Consistent marginals for the spin-1 XX comb

Each cell n ∈ ℤ has spins aₙ and bₙ of length 1 (ħ = 1), and

H = Σₙ [aˣₙaˣₙ₊₁ + aʸₙaʸₙ₊₁ − (aˣₙbˣₙ + aʸₙbʸₙ)].

Bound the ground-state energy per cell, e, by requiring a cluster's density matrix to look translation invariant.

Gaps and percentages come from the printed, rounded numbers, unless stated otherwise.

On the consecutive sites a₁, b₁, a₂, b₂, a₃ (written a₁…a₃), sharing each term equally among its copies gives

K = (1/2) (aˣ₁aˣ₂ + aʸ₁aʸ₂ + aˣ₂aˣ₃ + aʸ₂aʸ₃) − (1/2) (aˣ₁bˣ₁ + aʸ₁bʸ₁ + aˣ₂bˣ₂ + aʸ₂bʸ₂),

whose translates add up to H. The lowest sectors of K begin at −2.29934 for total Sᶻ = 0 (51 states), −2.228 for ±1 (45) and −2.003 for ±2 (30). So e ≥ −2.2994 (bounds are verified and rounded outwards). Averaged over translations, the true state has the same reduced density matrix (marginal) on a₁b₁a₂ and a₂b₂a₃, and minimizing ⟨K⟩ under that condition raises the bound to −2.2507. To see what matters, each row below requires one more operator to have the same mean on all its copies in the cluster. Each was picked for its gain and simplicity, from up to 13 tried at that step.

operator | copies' means in the previous optimal density matrix | e ≥ | part of the full gain so far | lost if only this row is dropped (from unrounded values)
{aₙ·aₙ₊₁, aₙ₊₁·bₙ} (anticommutator) | 2.23, 3.07 | −2.2754 | 49% | 0.3%
(bₙ·aₙ₊₁)² | 2.08, 2.29 | −2.2699 | 61% | 4%
(bᶻₙ)²(aᶻₙ₊₁)² | 0.239, 0.162 | −2.2640 | 73% | 20%
aˣₙbˣₙ + aʸₙbʸₙ | 1.203, 1.140 | −2.2600 | 81% | 8%
{aₙ·bₙ, bₙ·aₙ₊₁} (anticommutator) | −2.25, −2.34 | −2.2581 | 85% | 5%
aᶻₙbᶻₙ | −0.180, −0.193 | −2.2568 | 87% | 4%
aˣₙaˣₙ₊₁ + aʸₙaʸₙ₊₁ | −1.093, −1.081 | −2.2558 | 90% | 2%

The multipliers of these conditions add terms that cancel between translates. Rounded, they give the certificate

K′ = 0.34 (aˣ₁aˣ₂ + aʸ₁aʸ₂) + 0.66 (aˣ₂aˣ₃ + aʸ₂aʸ₃) − 0.1 (aˣ₁bˣ₁ + aʸ₁bʸ₁) − 0.9 (aˣ₂bˣ₂ + aʸ₂bʸ₂) − 0.06 (b₁·a₂)² + 0.06 (b₂·a₃)² + 0.28 (bᶻ₁)²(aᶻ₂)² − 0.28 (bᶻ₂)²(aᶻ₃)² + 0.12 {a₁·b₁, b₁·a₂} − 0.12 {a₂·b₂, b₂·a₃} + 0.26 aᶻ₁bᶻ₁ − 0.26 aᶻ₂bᶻ₂.

The multiplier of {aₙ·aₙ₊₁, aₙ₊₁·bₙ} rounds to zero. The lowest sectors of K′ begin at −2.2567 for total Sᶻ = 0, −2.253 for ±1 and −2.136 for ±2. So e ≥ −2.2567. The last row's −2.2558 uses the multipliers before rounding, and the full −2.2507 uses all the conditions, in separate certificates.

Matrix-product states of bond dimension χ give e ≤ −2.156 (χ = 2), −2.174 (χ = 4) and −2.178 (χ = 8 to 32). The best product state found has −2.000, so the correlation energy is about 0.178. The table's three lower bounds impose no condition, equal means for the terms of H, and equal marginals. The gap from the third to −2.178 is given relative to the correlation energy.

best cluster tried of each length | states | no condition | terms of H | marginals | gap | time
a₁b₁a₂ | 27 | −2.450 | −2.450 | −2.437 | 146% | 0.06 s
a₁…b₂ | 81 | −2.353 | −2.353 | −2.353 | 98% | 0.1 s
a₁…a₃ | 243 | −2.2994 | −2.281 | −2.2507 | 41% | 0.4 s
a₁…b₃ | 729 | −2.264 | −2.253 | −2.241 | 35% | 1 s

Hence −2.241 ≤ e ≤ −2.178. The lower bound comes from the marginals on a₁…b₃, by a separate certificate that is not printed. On a₁…b₃, operators outside H close 16% of the gap left at −2.253.

uncertified mean | optimum on 5 spins | on 6 | trial state
aˣₙaˣₙ₊₁ + aʸₙaʸₙ₊₁ | −1.083 | −1.065 | −1.020
aˣₙbˣₙ + aʸₙbʸₙ | 1.168 | 1.175 | 1.159
{aₙ·aₙ₊₁, aₙ₊₁·bₙ} | 2.388 | 2.293 | 2.159
(bₙ·aₙ₊₁)² | 2.114 | 2.056 | 1.997
(bᶻₙ)²(aᶻₙ₊₁)² | 0.218 | 0.217 | 0.228
{aₙ·bₙ, bₙ·aₙ₊₁} | −2.289 | −2.211 | −2.101
aᶻₙbᶻₙ | −0.183 | −0.196 | −0.181

The optimum has entropy 0.80 bits on a₁…a₃ but 1.85 on a₁b₁a₂, a drop that no translation-invariant state can have. On a₁…b₃ the drop is 1.6 bits.

With coefficient g on O = aˣₙbˣₙ + aʸₙbʸₙ, equal marginals within a₁…b₃ and freshly optimized trial states with χ ≤ 16 give:

g | e ≥ | e ≤ | product state | gap | ⟨O⟩ at the optimum | in the trial state
−0.25 | −1.404 | −1.350 | −1.250 | 54% | 1.007 | 1.020
−0.5 | −1.670 | −1.615 | −1.500 | 48% | 1.099 | 1.087
−1 | −2.241 | −2.178 | −2.000 | 35% | 1.175 | 1.159
−1.5 | −2.840 | −2.769 | −2.500 | 26% | 1.218 | 1.203
−2 | −3.456 | −3.379 | −3.000 | 20% | 1.249 | 1.236